Extended Bose–Hubbard model on the face-centred cubic lattice at filling 1

Each site of the infinite face-centred cubic lattice holds any number of bosons, n = b†b. A site has 12 neighbours.
H = −Σ_⟨ij⟩ K_ij + ½ Σ_⟨ij⟩ n_i n_j + Σ u_i, with K_ij = b_i†b_j + h.c. and u = 5n(n − 1).
Bound e, the lowest energy per site at mean density ⟨n⟩ = 1.

Bounds and percentage ranges are rounded outwards (lower ends down, upper ends up). Gaps and other percentages come from the printed numbers.

Anderson's bound writes H as a sum of overlapping cluster Hamiltonians h, each at least its lowest level. Single bonds need no chemical potential here. Each h conserves N = Σ n, so small N can be diagonalized (levels at or near the minimum are rounded down, to certified floors). For the tail of large N, h is bounded by a sum of one-site floors, since ±K_ij ≤ n_i + n_j, and n_i n_j ≥ 0.
A bond has h = −K₁₂ + ½n₁n₂ + (1/12)(u₁ + u₂). On |1, 1⟩, |2, 0⟩ (symmetrized) it is [1/2, −2; −2, 5/6]. For N = 0…5 the lowest levels are 0, −1, −1.3403, −1.019, −0.036, 1.611. For whole n the floor is (5/12)n² − (17/12)n ≥ 0.7n − 2.6 on each end, so h ≥ 0.7N − 5.2, which is at least −1 from N = 6 on. So e ≥ 6 × (−1.3403) ≥ −8.042.

Trial states bound e from above. The best Gutzwiller product of one-site states that was found has probabilities P(0), P(1), … ≈ 0.275, 0.487, 0.204, 0.032, 0.002, <0.001, … with |⟨b⟩| = 0.97. From its unrounded amplitudes, on-site energy 3.1462, neighbours' interaction 3 and hopping −11.2778 give e ≤ −5.131. Products of clusters of 2 sites, holding 1/12 of the bonds, give −5.140. Those of 3 sites, holding 1/6 of the bonds, give −5.149. Those of 4 sites, holding 1/4 of the bonds, give −5.160.

In the table, a cluster's bonds first have equal weights within a class, each with its share of its ends. Then each u, n, K_ij and n_i n_j gets its own weight. The chemical potential is optimized for every entry. Sectors up to the listed N are certified one by one, on symmetric states, which hold the lowest level by Perron–Frobenius. A 4-clique is four mutually bonded sites, and also counts as two triangles on one bond. Gaps from the reweighted bounds to −5.160 are relative to T = 11.3, the size of the hopping energy in the cluster product.
clusters | sites | N ≤ | states in the largest sector | e ≥ (equal) | e ≥ (reweighted) | gap | seconds
bonds | 2 | 24 | 13 | −8.042 | −8.042 | 26% | 0.04
triangles | 3 | 10 | 14 | −6.923 | −6.923 | 16% | 0.02
4-cliques | 4 | 12 | 34 | −6.427 | −6.427 | 11% | 0.03
two triangles on one bond | 4, 4, 4 | 12 | 140 | −6.448 | −6.427 | 11% | 0.4

At the optimum the 4-site cluster has N = 4, and P(n) ≈ 0.255, 0.513, 0.209, 0.022, 0.001, <0.001, …, against 0.275, 0.487, 0.204, 0.032, 0.002, <0.001, … in the cluster product. Thus −6.427 ≤ e ≤ −5.160, and the Gutzwiller bound is too high by 0.25% to 12% of T.

With the hopping scaled by s, using reweighted 4-cliques:
s | e ≥ | Gutzwiller e ≤ | its largest |⟨b⟩|
1/4 | 1.843 | 2.533 | 0.76
1/2 | −0.718 | 0.291 | 0.92
3/4 | −3.533 | −2.352 | 0.95
5/4 | −9.357 | −7.978 | 0.98
3/2 | −12.307 | −10.864 | 0.98
2 | −18.241 | −16.704 | 0.99
As e is concave in s, the true hopping energy at s = 1 is at least (−18.241 + 5.16)/1 = −13.081 and at most (−5.16 − 1.843)/0.75 < −9.337.